Intensity-dependent Rabi model with a Kerr term: bounds on ⟨a†a⟩

A doublet (σz = ±1, σ₊ = σ₋† = |↑⟩⟨↓|) couples to an untruncated oscillator a. In units of a's quantum,
H = a†a + 2.5σz + 0.5a†²a² + 0.6(a√(a†a) + √(a†a)a†)(σ₊ + σ₋).
Enclose ⟨a†a⟩ in the lowest of the states that H connects to |0,↓⟩ (no quanta).

Bounds are rounded outwards (lower ones down, upper ones up), and pivots are rounded down. Widths come from the printed numbers.

a√(a†a)σ₊ annihilates |0,↓⟩, and √(a†a)a†σ₊ and √(a†a)a†σ₋ alternately generate |0,↓⟩, |1,↑⟩, |2,↓⟩, |3,↑⟩, |4,↓⟩, …. In this chain d(n) = ⟨n|H|n⟩ and β(n) = ⟨n−1|H|n⟩², counting sites from 0.
|2j,↓⟩: d(2j) = 2j − 2.5 + 0.5(2j)(2j−1) = 2j² + j − 2.5, β(2j) = 0.36(2j)².
|2j+1,↑⟩: d(2j+1) = (2j+1) + 2.5 + 0.5(2j+1)(2j) = 2j² + 3j + 3.5, β(2j+1) = 0.36(2j+1)².
Thus d = −2.5, 3.5, 0.5, 8.5, 7.5, 17.5, 18.5, 30.5, … and β = 0, 0.36, 1.44, 3.24, 5.76, 9, 12.96, 17.64, ….

The lowest state is a trial state for H + εa†a, whose lowest level therefore obeys E(ε) ≤ E(0) + ε⟨a†a⟩. So E(0) is needed from above, and E(±ε) from below. The state ψ = (100, −11, 5, −1) has Σψ² = 10147 and Σdψ² = −25000 + 423.5 + 12.5 + 8.5 = −24555.5, and the links subtract 2(1100√0.36 + 55√1.44 + 5√3.24) ≥ 1470, so ⟨H⟩ ≤ (−24555.5 − 1470)/10147 ≤ −2.5648. Its own value of a†a, (121 + 50 + 3)/10147 ≈ 0.0171, is no bound.

For ε = 0.05, d(2j) = 2j² + 1.1j − 2.5 and d(2j+1) = 2j² + 3.1j + 3.55. For any weight q > 0, a link can lower the energy by at most qψ(n)² + (β/q)ψ(n−1)², by a completed square. So H ≥ diag R, with R(n) = d(n) − q(n) − β(n+1)/q(n+1) and q(0) = 0. The weights q(2j) = 1.25(2j) and q(2j+1) = 3.2(2j+1) give
R(2j) = 2j² + 1.1j − 2.5 − 1.25(2j) − 0.1125(2j+1) = 2j² − 1.625j − 2.6125,
R(2j+1) = 2j² + 3.1j + 3.55 − 3.2(2j+1) − 0.288(2j+2) = 2j² − 3.876j − 0.226.
Beyond site 3, R(n) ≥ R(5) = 0.022 ≥ x = −2.5643, so there the pivots of H − x, eliminated inwards by p(n) = d(n) − x − β(n+1)/p(n+1), are at least q(n). From q(4) = 5, rounding down:
p(3): 11.2143 − 5.76/5 → 10.0623
p(2): 3.1643 − 3.24/10.0623 → 2.8423
p(1): 6.1143 − 1.44/2.8423 → 5.6076
p(0): 0.0643 − 0.36/5.6076 → 0.0001
All are positive, so E(0.05) ≥ −2.5643.

For ε = −0.05, d(2j) = 2j² + 0.9j − 2.5 and d(2j+1) = 2j² + 2.9j + 3.45. The same q gives R(2j) = 2j² − 1.825j − 2.6125 and R(2j+1) = 2j² − 4.076j − 0.326. Beyond site 3, R(n) ≥ R(5) = −0.478 ≥ x = −2.566, and from q(4) = 5:
p(3): 10.916 − 5.76/5 → 9.764
p(2): 2.966 − 3.24/9.764 → 2.6341
p(1): 6.016 − 1.44/2.6341 → 5.4693
p(0): 0.066 − 0.36/5.4693 → 0.0001
So E(−0.05) ≥ −2.566.

Hence ⟨a†a⟩ ≥ (−2.5643 + 2.5648)/0.05 = 0.01 and ⟨a†a⟩ ≤ (−2.5648 + 2.566)/0.05 = 0.024. With more digits in the energies, and ⟨a†a⟩ ≈ 0.0162 as the scale:
last site kept | ε | lower | upper | width/⟨a†a⟩
1 | ±0.1 | −0.06 | 0.08 | 8.6
1 | ±0.01 | −0.61 | 0.63 | 77
1 | ±0.001 | −6.2 | 6.2 | 765
3 | ±0.1 | 0.0147 | 0.0178 | 0.19
3 | ±0.01 | 0.008 | 0.024 | 0.99
3 | ±0.001 | −0.06 | 0.10 | 9.9
7 | ±0.1 | 0.0154 | 0.0170 | 0.099
7 | ±0.01 | 0.01607 | 0.01623 | 0.0099
7 | ±0.001 | 0.016145 | 0.016162 | 0.0010

The curvature −E″(0) ≈ 0.015 adds about 0.015|ε| to the width at small ε, while errors in the energies are divided by |ε|. From the row with last site 7 and ε = ±0.001, 0.016145 ≤ ⟨a†a⟩ ≤ 0.016162.